The third [3,1]Pᵉ level of four electrons on a many-valley donor of charge 18, by projecting the repulsion

In an isotropic effective-mass model, four electrons with spin and valley labels are bound to a fixed charge Z = 18. In the continuum and in effective hartree, H = Σᵢ(pᵢ²/2 − 18/rᵢ) + Σᵢ<ⱼ 1/rᵢⱼ. The sector [3,1]Pᵉ has an orbital function of Young symmetry [3,1] (three electrons can share an orbital, but not four), L = 1 and even parity, with multiplets at E₁ ≤ E₂ ≤ …. Enclose E₃.

Bounds and ranges are rounded outwards (lower ends down, upper ends up), with the blocks' levels rounded down. The shares kept and each step's gap come from the printed numbers.

Without repulsion the orbitals lie at −162/n², and [3,1]Pᵉ begins with 1s²2p² at −405; 1s²2p3p (two levels) at −382.5; 1s²2p4p (two levels) at −374.625. So E₃ ≥ −382.5. As Z → ∞ the third level becomes 1s²2p3p. The hydrogenic Slater integrals of 1s²2p3p, in units of Z, are F⁰ = 5/8 for 1s²; F⁰ = 59/243, G¹ = 112/2187 for 1s2p; F⁰ = 1783/16384, G¹ = 891/65536 for 1s3p; F⁰ = 36697/390625, F² = 2022/78125, G⁰ = 96768/9765625, G² = 110592/9765625 for 2p3p.

For a projector P on pair functions, Cauchy–Schwarz gives 1/r₁₂ ≥ P(P r₁₂ P)⁻¹P (Bazley). With a single function this replaces ⟨1/r₁₂⟩ by 1/⟨r₁₂⟩. At Z = 18 the six pairs of 1s²2p3p [3,1]Pᵉ are:
pair | number | ⟨1/r₁₂⟩ | ⟨r₁₂⟩ | share kept
1s² [2]S | 1 | F⁰ = 11.25 | 0.1215 | 73%
1s2p [1,1]P° | 0.0797 | F⁰ − G¹/3 = 4.063 | 0.2990 | 82%
1s2p [2]P° | 1.9203 | F⁰ + G¹/3 = 4.678 | 0.2838 | 75%
1s3p [1,1]P° | 1.0598 | F⁰ − G¹/3 = 1.877 | 0.7020 | 76%
1s3p [2]P° | 0.9402 | F⁰ + G¹/3 = 2.040 | 0.6990 | 70%
2p3p [1,1]Pᵉ | 0.8605 | F⁰ − F²/5 + G⁰ − G²/5 = 1.735 | 0.7482 | 77%
2p3p [2]Pᵉ | 0.1395 | F⁰ − F²/5 − G⁰ + G²/5 = 1.460 | 0.7661 | 89%
Summed over pairs, that keeps 19.5 of a repulsion of 26.2.

Let P cover all pairs from 1s, 2p–3p, so that an electron outside this set feels no repulsion. Lower all omitted orbitals of each l to the first of them, written for instance ≥4p (Fox). This comparison Hamiltonian splits into blocks. The inner block, with all four in the set, has 17 states, starting at −379.723, −362.794 and −362.420. The others have infinitely degenerate levels. Here are the lowest few, one for each symmetry of the core, which is named by its largest component:
1s²2p [2,1]P° + ≥4p: −349.196 − 162/16 ≥ −359.321
1s²2p [3]P° + ≥4p: −348.878 − 162/16 ≥ −359.003
1s² [2]S + ≥3d, ≥3d: −315.726 − 162/9 − 162/9 ≥ −351.726
No such block undercuts −362.420, so E₃ ≥ −362.420.

Next we add hydrogenic shells or compact orbitals r^(l+j) exp(−36r), j = 0, 1, …, whose one-electron levels are also replaced by lower bounds. Compact (1,1) means one s and one p in all. At each step E₃ lies above the lesser of the two block columns, and below full CI in the same orbitals, all verified in interval arithmetic. Gaps are relative to 25.077, the best CI energy's rise above −382.5, and times leave out the integrals and the other moves.
step | added | states | inner block's third level | lowest other block | CI | gap | seconds | other moves tried, and their gaps
1 | 1s, 2p–3p | 17 | −362.420 | [2,1]P° + ≥4p at −359.321 | −356.236 | 25% | 0.1 | –
2 | compact (1,1) | 93 | −359.987 | [2,1]P° + ≥4p at −357.030 | −356.361 | 14% | 0.04 | 4p: 21%
3 | compact (2,2,1) | 549 | −359.024 | [2,1]P° + ≥4p at −356.278 | −356.570 | 9.8% | 0.2 | 4p: 11%
4 | 4p | 1021 | −358.787 | [2,1]P° + ≥5p at −352.586 | −357.153 | 6.5% | 0.2 | compact (3,3,2,1): 7.1%; 3d: 9.6%
5 | compact (3,3,2,1) | 4374 | −358.314 | [2,1]P° + ≥5p at −352.276 | −357.262 | 4.2% | 0.8 | 5p: 5.9%; 3d: 6.3%
6 | compact (5,4,3,2) | 14852 | −358.078 | [2,1]P° + ≥5p at −352.132 | −357.337 | 3.0% | 2.2 | 5p: 3.7%; 3d: 4.0%
7 | compact (7,6,5,4,3) | 123893 | −357.829 | [2,1]P° + ≥5p at −352.003 | −357.423 | 1.6% | 45 | 5p: 2.6%; 3d: 2.8%
Thus −357.829 ≤ E₃ ≤ −357.423, from step 7.

These diagnostics are uncertified, and use unrounded values. The last CI state's repulsion of 23.9 comes mainly from the pair symmetries below. The fourth column is the share that the projection misses in each step's own CI state. The last is how far the third inner level, whichever state that then is, falls if this symmetry's repulsion is dropped.
symmetry | pairs | repulsion | missed at steps 1–7 | fall
[2]S | 1.00 | 10.9 | 26%, 6.5%, 3.3%, 3.3%, 2.4%, 1.9%, 1.3% | 10.9
[2]P° | 2.88 | 9.45 | 22%, 13%, 6.3%, 4.6%, 2.2%, 1.4%, 0.71% | 5.95
[1,1]P° | 1.12 | 2.09 | 20%, 13%, 7.1%, 3.9%, 1.8%, 1.0%, 0.48% | 2.20
[1,1]Pᵉ | 0.88 | 1.31 | 20%, 17%, 12%, 6.7%, 4.6%, 3.3%, 2.5% | 0.526
[2]Pᵉ | 0.12 | 0.165 | 11%, 9.4%, 7.7%, 4.2%, 3.7%, 3.3%, 2.7% | 0.0652
In all 0.26 is missed, 56% of it in [2]S pairs, against a last gap of 0.406. Traces aside, the CI state (in brackets, the inner block's) has 2.000 (2.000) s and 2.000 (2.000) p electrons, and in unscreened orbitals it includes 87.6% (88.3%) 1s²2p3p, 6.9% (4.9%) 1s²2p4p, 2.4% (2.3%) 1s²3p² and 2.1% (1.9%) 1s²2p².

A core with L = 0 and even parity can't couple with a free electron to Pᵉ. The [3,1]Pᵉ continuum starts at the lowest [2,1]P° level of three electrons, which a separate calculation puts in [−345.35, −345.34]. So E₃ is bound by 12.07 to 12.49. Step 7's other eigenvalues put E₁ in [−374.557, −374.239] and E₂ in [−358.500, −358.140]. With the inner block's next level in place of its third, the lower bound on E₄ first clears −357.423 at step 2, with −357.030, and reaches −352.879 at step 7, which proves E₄ − E₃ ≥ 4.544.

Beyond first order, Δ = E₃ + (85/72)Z² − 1.45340Z lies in [−1.491, −1.084]. Projection and CI at other charges give:
Z = 6 (1s, 2p–6p, 3d–4d + 14 compact): E₃ in [−35.026, −34.922], Δ in [−1.247, −1.142]
Z = 10 (1s, 2p–7p, 3d + 14 compact): E₃ in [−104.901, −104.639], Δ in [−1.380, −1.117]